Ground-state bootstrap of a circuit of five Josephson junctions on four islands

Superconducting islands 1, 2, 3 and 4 and the ground, 0, are joined by the junctions 1–2, 1–3, 2–0 (area 2), 2–3 (flux phase π) and 3–4. A junction of the default area, 1, has capacitance C and Josephson energy 15, in units of e²/2C. A further capacitance C joins each of 1–0, 2–0, 3–0 and 4–0. H = 4nᵀc⁻¹n + V, where c is the capacitance matrix in units of C, nⱼ = −i ∂/∂φⱼ counts Cooper pairs, with no cut-off, and
  V = −30 cos φ₂ − 15 cos(φ₁ − φ₃) − 15 cos(φ₁ − φ₂) + 15 cos(φ₂ − φ₃) − 15 cos(φ₃ − φ₄).
Bound the ground energy E₀ on both sides.

Bounds, including derived ones, are rounded outwards (lower ones down, upper ones up). Gaps and growth factors come from the printed numbers.

Here c = [3, −1, −1, 0; −1, 5, −1, 0; −1, −1, 4, −1; 0, 0, −1, 2], so the charging energy is (66n₁² + 36n₁n₂ + 48n₁n₃ + 24n₁n₄ + 38n₂² + 32n₂n₃ + 16n₂n₄ + 56n₃² + 56n₃n₄ + 92n₄²)/39. The ground state is invariant under (φ₁, φ₂, φ₃, φ₄) → (−φ₁, −φ₂, −φ₃, −φ₄). For an angle θ, write i[H, θ] = 2κm with [θ, m] = i, and V′ = i[m, V]. The stationarity of m sin tθ is the recursion 2κt⟨m cos tθ m⟩ = ⟨V′ sin tθ⟩ − ½κt³⟨cos tθ⟩. For instance, at t = 1:
  θ = φ₁ − φ₃: κ = 74/39, m = (21n₁ + n₂ − 16n₃ − 8n₄)/37, V′ = (30 sin φ₂ + 555 sin(φ₁ − φ₃) + 300 sin(φ₁ − φ₂) − 255 sin(φ₂ − φ₃) − 120 sin(φ₃ − φ₄))/37
    ⟨m cos θ m⟩ = (21645 + 4680⟨cos(φ₁ − φ₄)⟩ − 2738⟨cos(φ₁ − φ₃)⟩ − 9945⟨cos(φ₁ − φ₂)⟩ + 11700⟨cos(φ₂ − φ₃)⟩ − 1170⟨cos(φ₁ + φ₂ − φ₃)⟩ + 1170⟨cos(φ₁ − φ₂ − φ₃)⟩ − 21645⟨cos(2φ₁ − 2φ₃)⟩ − 11700⟨cos(2φ₁ − φ₂ − φ₃)⟩ + 9945⟨cos(φ₁ + φ₂ − 2φ₃)⟩ − 4680⟨cos(φ₁ − 2φ₃ + φ₄)⟩)/10952
  θ = φ₁ − φ₂: κ = 68/39, m = (12n₁ − 5n₂ + 2n₃ + n₄)/17, V′ = (−150 sin φ₂ + 150 sin(φ₁ − φ₃) + 255 sin(φ₁ − φ₂) + 105 sin(φ₂ − φ₃) + 15 sin(φ₃ − φ₄))/17
    ⟨m cos θ m⟩ = (9945 + 5850⟨cos φ₁⟩ − 4095⟨cos(φ₁ − φ₃)⟩ − 1156⟨cos(φ₁ − φ₂)⟩ + 5850⟨cos(φ₂ − φ₃)⟩ − 5850⟨cos(φ₁ − 2φ₂)⟩ − 5850⟨cos(2φ₁ − φ₂ − φ₃)⟩ − 9945⟨cos(2φ₁ − 2φ₂)⟩ − 585⟨cos(φ₁ − φ₂ + φ₃ − φ₄)⟩ + 585⟨cos(φ₁ − φ₂ − φ₃ + φ₄)⟩ + 4095⟨cos(φ₁ − 2φ₂ + φ₃)⟩)/4624

For a real periodic F, H is the local energy ε = (H exp F)/exp F plus a positive form in the operators ∂ⱼ − ∂ⱼF. Take
  F = 3.4 cos φ₂ + 1.5 cos(φ₁ − φ₃) + 1.5 cos(φ₁ − φ₂) − 1.6 cos(φ₂ − φ₃) + 1.6 cos(φ₃ − φ₄)
  ∂₁F = −1.5 sin(φ₁ − φ₃) − 1.5 sin(φ₁ − φ₂)
  ∂₂F = −3.4 sin φ₂ + 1.5 sin(φ₁ − φ₂) + 1.6 sin(φ₂ − φ₃)
  ∂₃F = 1.5 sin(φ₁ − φ₃) − 1.6 sin(φ₂ − φ₃) − 1.6 sin(φ₃ − φ₄)
  ∂₄F = 1.6 sin(φ₃ − φ₄)
  ε = (−57651 − 10200 cos φ₁ − 104080 cos φ₂ + 11968 cos φ₃ − 3840 cos(φ₁ − φ₄) − 40680 cos(φ₁ − φ₃) − 40140 cos(φ₁ − φ₂) + 21964 cos 2φ₂ + 5120 cos(φ₂ − φ₄) + 39580 cos(φ₂ − φ₃) − 43780 cos(φ₃ − φ₄) + 1020 cos(φ₁ + φ₂ − φ₃) − 1020 cos(φ₁ − φ₂ − φ₃) + 10200 cos(φ₁ − 2φ₂) − 11968 cos(2φ₂ − φ₃) + 4352 cos(φ₂ + φ₃ − φ₄) − 4352 cos(φ₂ − φ₃ + φ₄) + 8325 cos(2φ₁ − 2φ₃) + 9000 cos(2φ₁ − φ₂ − φ₃) + 7650 cos(2φ₁ − 2φ₂) − 8160 cos(φ₁ + φ₂ − 2φ₃) + 3840 cos(φ₁ − 2φ₃ + φ₄) + 960 cos(φ₁ − φ₂ + φ₃ − φ₄) − 960 cos(φ₁ − φ₂ − φ₃ + φ₄) − 6720 cos(φ₁ − 2φ₂ + φ₃) + 7936 cos(2φ₂ − 2φ₃) − 5120 cos(φ₂ − 2φ₃ + φ₄) + 11776 cos(2φ₃ − 2φ₄))/3900
A sum of squares proves ε ≥ −57.1, so E₀ ≥ −57.1.

At level L, an operator O combines products of up to L of V's exponentials, and of up to L − 1 with one nⱼ. Every state has ⟨O†O⟩ ≥ 0, and the ground state is stationary and has ⟨O†[H, O]⟩ ≥ 0 too. The least and greatest ⟨H⟩ that they allow bound E₀, by exactly checked semidefinite duals. The gap is from the lower bound to the best trial energy, relative to the zero-point energy, E₀ − min V ≈ 13.4.

L | operators | lower, from ⟨O†O⟩ alone | lower | upper | gap | seconds
1 | 15 | −56.3 | −55.9 | none | 0.13 | 0.1
2 | 99 | −54.30 | −54.183 | −51.7 | 0.0049 | 110

Trial states give E₀ ≤ −51.1 (a product state) and E₀ ≤ −54.117 (all |nⱼ| ≤ 9). With constraints left out at level 2:

restriction | lower | distance from the best trial energy grows by
no exponential multiplies an nⱼ | −54.46 | ×5.2
no product of two exponentials | −54.39 | ×4.1
no new operator uses φ₂ − φ₃ | −54.31 | ×2.9

The constraints bound other means too. The last two columns are uncertified.

mean of | certified at level 2, with ⟨H⟩ ≤ the trial energy | an optimum of ⟨O†O⟩ ≥ 0 at level 1 | product state
cos(φ₁ − φ₂) | [0.389, 0.463] | 0.45 | 0.41
cos(φ₁ − φ₃) | [0.350, 0.437] | 0.43 | 0.35

With a flux phase of 0 on junction 2–3 instead, level 2 and a trial state put E₀ in [−73.9675, −73.9646], lower by at least 19.7.